Is there a complete gap above band 1 of a centred rectangular lattice with plane group cm?

An atom in the infinite continuum has H = −∇² + V with

V = −1.5 cos x cos y − 2 cos x sin y − 0.6 cos 2y.

The coordinates are the phases bᵢ·r of the conventional cell's reciprocal basis, so ∇² = ∂x² + 2∂y², with energies in units of ħ²b₁²/2m. Reciprocal vectors G = (h, j) have integer entries with h + j even, and |G|² = h² + 2j². Bound Δ = min E₂(k) − max E₁(k), over the whole Brillouin zone of the primitive cell.

Bounds are rounded outwards (lower ones down, upper ones up), and squared distances are rounded up. Percentages and bounds on Δ come from the printed numbers, unless marked “before rounding” or “by slope”.

Term by term V ≥ −(1.5×1 + 2×1 + 0.6×1) = −4.1, and subdividing the cell proves V ≥ v = −2.6. Treated as separate oscillators (uncertified), the wells give Δ ≈ 2.1.

well at (in units of π) | per primitive cell | V | curvatures κ | quanta √(2κ) | lowest level
(0, 0.16) | 1 | −2.60 | 2.28, 7.10 | 2.14, 3.77 | 0.36

Symmetry and time reversal leave 1/4 of the zone, a quadrilateral with corners Γ = (0, 0), (1, 0), (1, 1/4) and (0, 3/4), where |k|² ≤ 9/8. Plane waves up to a cutoff give upper bounds. On the rest H(k) ≥ d(G) = (|G| − |k|max)² − 2.6. If every d exceeds 2.5, subtracting Σ V|G⟩⟨G|V/(d − 2.5) over them (Schur) gives a lower matrix, whose levels below 2.5 are lower bounds at every k. Where a coarse search puts the edges, the two matrices give:

G² up to | waves | least d | E₁ at (1, 0) | E₂ at (1, 0)
8 | 9 | (√11 − 1.06)² − 2.6 ≈ 2.49 | ≤ 0.092, no lower bound | ≤ 0.918, no lower bound
19 | 23 | (√24 − 1.06)² − 2.6 ≈ 12.1 | [0.02690, 0.02749] | [0.82564, 0.82653]
44 | 51 | (√48 − 1.06)² − 2.6 ≈ 31.8 | [0.027152, 0.027154] | [0.826004, 0.826005]

With 51 waves, the symmetry points and corners show that Δ ≤ 0.827 − 0.027 = 0.8:

k | levels for V = 0 | E₁ | E₂
Γ | 0, 3 (×4) | [−0.497, −0.496] | [2.354, 2.355]
(1/2, 1/2) | 3/4 (×2) | [−0.197, −0.196] | [0.981, 0.982]
(1, 0) | 1 (×2) | [0.027, 0.028] | [0.826, 0.827]
(1, 1/4) | 9/8 (×3) | [−0.030, −0.029] | [0.943, 0.944]

In between, use that H(k) − |k|² is affine in k. Cut the domain into six cells and freeze the lowest state of each centre. Its energy is at least E₁ and convex in k, so the corners prove E₁ ≤ 0.221:

corners | top Ritz value there
Γ, (1/2, 0), (1/2, 1/8) | −0.467, −0.294, −0.272
Γ, (1/2, 1/8), (1/2, 1/2) | −0.408, −0.279, 0.043
Γ, (1/2, 1/2), (0, 3/4) | −0.258, −0.040, 0.217
(1/2, 0), (1, 0), (1/2, 1/8) | −0.281, 0.221, −0.266
(1/2, 1/8), (1, 0), (1, 1/4) | −0.139, 0.131, 0.108
(1/2, 1/8), (1, 1/4), (1/2, 1/2) | −0.155, 0.132, −0.124

For E₂, cut the domain afresh, and in each cell add to the lower matrix a large multiple of the projector on the centre's lowest state. That has rank one, so the least eigenvalue μ is still at most E₂. For any point c, μ − |k − c|² is concave in k, so its least value at the corners bounds the whole cell. With rounded entries this gives E₂ ≥ 0.647:

corners | μ there | c | squared distance to c | least difference
Γ, (1/2, 0), (1/2, 1/8) | 2.331, 1.436, 1.345 | (1/2, 1/8) | 0.282, 0.032, 0 | 1.345
Γ, (1/2, 1/2), (0, 3/4) | 2.312, 0.829, 0.930 | (0.32, 0.59) | 0.799, 0.049, 0.154 | 0.776
Γ, (1, 1/4), (1/2, 1/2) | 2.219, 0.670, 0.864 | (0.88, 0.31) | 0.967, 0.022, 0.217 | 0.647
(1/2, 0), (3/4, 1/16), (1/2, 1/8) | 1.439, 1.006, 1.359 | (3/4, 1/16) | 0.071, 0, 0.071 | 1.006
(1/2, 0), (1, 0), (3/4, 1/16) | 1.385, 0.693, 1.027 | (1, 0) | 0.250, 0, 0.071 | 0.693
(1/2, 1/8), (1, 0), (1, 1/4) | 1.219, 0.755, 0.853 | (1, 0.03) | 0.269, 0.002, 0.097 | 0.753

Conversely, E₁ ≥ 0.0271528 at (1, 0) and E₂ ≤ 0.8260046 there too, so Δ ≤ 0.7988518. The slack is the distance to that, as a share of its size. Now bisect the worst cell repeatedly, each half keeping its parent's bound if that is better. Here the corner values and distances aren't rounded. For comparison, the last column uses only that √(E + 2.6) has slope at most 1 in k, with at least as many cells.

cells | max E₁ ≤ | min E₂ ≥ | Δ ≥ | slack | time | Δ ≥, by slope
2 + 2 | 0.350 | 0.380 | 0.030 | 96% | 12 ms | −3.419
6 + 6 | 0.221 | 0.648 | 0.427 | 47% | 51 ms | −1.812
24 + 24 | 0.045 | 0.820 | 0.775 | 3.0% | 0.2 s | −0.383
100 + 100 | 0.0271538 | 0.8260041 | 0.7988503 | 0.00019% | 0.9 s | 0.436

So 0.7988503 ≤ Δ ≤ 0.7988518, and the gap is complete. Before rounding, the cutoff's uncertainty in the two levels behind the upper bound makes up 82% of this interval. Discarding the cells whose bounds rule them out puts the maximum within 0.0028 of (1, 0) and the minimum within 0.0014 of (1, 0), up to symmetry. The oscillator estimate is about 2.6 times the gap.

The same proof at other depths gives:

V scaled by | max E₁ | min E₂ | Δ
0.25 | [0.914, 0.916] | [0.879, 0.881] | [−0.037, −0.033]
0.5 | [0.665, 0.667] | [0.955, 0.956] | [0.288, 0.291]
0.75 | [0.364, 0.365] | [0.901, 0.902] | [0.536, 0.538]
1 | [0.0271528, 0.0271538] | [0.8260041, 0.8260046] | [0.7988503, 0.7988518]

The gap opens between 0.25 and 0.5 times this depth.